Three strictly correlated dipoles in a row of two model atoms

On a continuous line, the density ρ is a sum of normalized peaks, with weights 0.75 for exp(−1.5|x|) and 2.25 for exp(−|x − 4|). Pairs at distance d repel with w = 1/d³. V is the least mean repulsion of any plan, a joint distribution of the three positions with density ρ.

Bounds on the repulsion are rounded outwards (lower ones down, upper ones up), but the terms of a sum to the nearest. Gaps come from the printed numbers.

Let N(x) be the mean number to the left of x. For falling, convex w, Seidl's plan is optimal (Colombo, De Pascale and Di Marino): draw t uniformly from (0, 1), and put the dipoles where N(x) = t, t + 1 and t + 2. It keeps the count in every interval as steady as whole numbers allow. Here the dipoles' territories meet at x = 2.53 and 4.12.

To bound its energy, cut t into K equal slices. Since w is convex, a pair's mean repulsion in a slice is at least w at its mean distance (Jensen), and at most the chord of w there, drawn across all distances that the positions' ranges allow (w at the least, if they are unbounded). For K = 5, with the chords from unrounded positions:
t | ranges of the positions | mean positions | repulsion ≥ | ≤
0 to 0.2 | −∞ to −0.46, 2.53 to 3.09, 4.12 to 4.34 | −1.152, 2.835, 4.226 | 0.0158 + 0.0064 + 0.3716 ≥ 0.393 | 0.622
0.2 to 0.4 | −0.46 to 0.01, 3.09 to 3.45, 4.34 to 4.63 | −0.2009, 3.2840, 4.4785 | 0.0236 + 0.0098 + 0.5867 ≥ 0.620 | 0.922
0.4 to 0.6 | 0.01 to 0.48, 3.45 to 3.72, 4.63 to 5.03 | 0.218, 3.594, 4.818 | 0.0260 + 0.0103 + 0.5453 ≥ 0.581 | 0.866
0.6 to 0.8 | 0.48 to 1.48, 3.72 to 3.93, 5.03 to 5.73 | 0.917, 3.830, 5.341 | 0.0405 + 0.0115 + 0.2899 ≥ 0.341 | 0.533
0.8 to 1 | 1.48 to 2.53, 3.93 to 4.12, 5.73 to ∞ | 2.06, 4.02, 6.73 | 0.1328 + 0.0098 + 0.0502 ≥ 0.192 | 0.493

Averaging over the slices, with the last upper bound standing for V in gap/V:
K | V ≥ | V ≤ | gap/V | time
1 | 0.283 | no bound | – | 0.02 s
2 | 0.358 | 3.823 | 786% | 0.01 s
5 | 0.4254 | 0.6872 | 59% | 0.01 s
20 | 0.4397 | 0.4546 | 3.4% | 0.06 s
100 | 0.44071 | 0.44135 | 0.15% | 0.3 s
500 | 0.440760 | 0.440791 | 0.0070% | 1 s

The dual certificate is the Kantorovich potential u, whose slope at x is the leftward force from the other dipoles when one is at x. With u(−∞) = 0, uncertified and from unrounded positions:
x | ρ | N(x) | the others | u′ | u
−2 | 0.031 | 0.021 | 2.6, 4.1 | 0.009 | 0.015
−1 | 0.13 | 0.091 | 2.8, 4.2 | 0.018 | 0.028
0 | 0.58 | 0.396 | 3.4, 4.6 | 0.028 | 0.052
1 | 0.18 | 0.722 | 3.9, 5.4 | 0.053 | 0.088
2 | 0.18 | 0.884 | 4.0, 6.3 | 0.193 | 0.192
3 | 0.42 | 1.160 | −0.6, 4.3 | 1.057 | 0.698
4 | 1.1 | 1.874 | 1.9, 6.2 | −0.038 | 1.815
5 | 0.41 | 2.586 | 0.4, 3.7 | −1.073 | 0.658
6 | 0.15 | 2.848 | 1.8, 4.0 | −0.188 | 0.149
7 | 0.056 | 2.944 | 2.3, 4.1 | −0.047 | 0.051
8 | 0.021 | 2.979 | 2.5, 4.1 | −0.016 | 0.023

Moving the peaks, with their shapes fixed (K = 200):
centres | V ≥ | V ≤
0, 2 | 0.70304 | 0.70328
0, 3 | 0.50158 | 0.50177
0, 6 | 0.41240 | 0.41257
0, 8 | 0.40710 | 0.40727